Inner projections for Hooke's atom

Two electrons in ℝ³ have H = ½(p₁² + p₂² + r₁² + r₂²) + V in oscillator units, with V = 5/r at distance r. In atomic units that is ω = 1/25. E is the lowest level with relative angular momentum 1 (a triplet) and an unexcited centre of mass.

Bounds are rounded outwards (lower ones down, upper ones up). Gaps come from the printed numbers.

Write the state as f(r) times the free r exp(−r²/4). On f, H = 4 + K + V, and means ⟨…⟩ have the weight r⁴ exp(−r²/2). Here Krᵏ = k rᵏ − k(k + 3) rᵏ⁻², so Kr = −4/r + r and Kr² = −10 + 2r². Its levels are 0, 2, 4, 6, … ⟨Krᵏ⟩ = 0 and ⟨r⟩ = μ = (8/3)√(2/π) ≈ 2.127692 give ⟨r⁻¹⟩ = (1/4)μ, ⟨r²⟩ = 5, ⟨r³⟩ = 6μ, ⟨r⁴⟩ = 35 and ⟨r⁵⟩ = 48μ.

Schwarz's inequality gives V ≥ |g⟩⟨g|/⟨g²/V⟩ for any g. Choosing g = (K − ε)f makes this weaker repulsion solvable: it lifts as many of K's levels above ε as the quadratic form G = ⟨fg⟩ + ⟨g²/V⟩ has negative directions. Try f = 1 + (5/4)r, with Kf = −5/r + (5/4)r and 1/V = r/5:
⟨f²⟩ = ⟨1 + (5/2)r + (25/16)r²⟩ = 1 + (5/2)μ + 125/16 = 141/16 + (5/2)μ
⟨f Kf⟩ = ⟨−5/r − 25/4 + (5/4)r + (25/16)r²⟩ = −(5/4)μ − 25/4 + (5/4)μ + 125/16 = 25/16
⟨rf²⟩ = ⟨r + (5/2)r² + (25/16)r³⟩ = μ + 25/2 + (75/8)μ = 25/2 + (83/8)μ
⟨rf Kf⟩ = ⟨−5 − (25/4)r + (5/4)r² + (25/16)r³⟩ = −5 − (25/4)μ + 25/4 + (75/8)μ = 5/4 + (25/8)μ
⟨r(Kf)²⟩ = ⟨25/r − (25/2)r + (25/16)r³⟩ = (25/4)μ − (25/2)μ + (75/8)μ = (25/8)μ.
So G ≈ 2.8923 − 17.291ε + 6.9150ε², negative from 0.180 to 2.320. K's next level is 2, so this proves only E − 4 ≥ 2. This f has the exact cusp, so (K + V)f = 25/4 + (5/4)r, with mean 2.35956 and variance 0.102. Temple's bound would need a mean below the free level 2.

At ε = 2.315, two levels must be lifted:
f = 1 + 0.16r − 0.22r²
g = −0.64/r − 0.115 − 0.2104r + 0.0693r²
⟨fg⟩ ≈ −0.2415
⟨g²/V⟩ ≈ 0.1192;
f = 1 + r + 0.45r²
g = −4/r − 6.815 − 1.315r − 0.14175r²
⟨fg⟩ ≈ ⟨−4/r − 10.815 − 9.93r − 4.5235r² − 0.7335r³ − 0.0637875r⁴⟩ ≈ −68.2847
⟨g²/V⟩ ≈ ⟨3.2/r + 10.904 + 11.39285r + 3.81149r² + 0.7322555r³ + 0.0745605r⁴ + 0.004018613r⁵⟩ ≈ 68.2722.
G ≈ [[−0.1223, 0.000134], [0.000134, −0.0125]] is negative definite, so E − 4 ≥ 2.315. Bazley's projection on 1, 2, 4, 8 and 16 of K's eigenfunctions gives 2.000, 2.3127, 2.3143, 2.31507 and 2.315313.

Building f from the first n of 1, r, r², …, with Rayleigh–Ritz in the same, encloses E − 4. Gaps are relative to V's shift of this level, about 2.32.
n | lower | upper | gap | time
2 | 1.99 | 2.33 | 15% | 9 ms
3 | 2.315376 | 2.315410 | 0.0015% | 9 ms
4 | 2.31539653 | 2.31539668 | 6.5×10⁻⁶% | 9 ms
6 | 2.31539664098 | 2.31539664105 | 3.0×10⁻⁹% | 20 ms
So 6.31539664098 ≤ E ≤ 6.31539664105.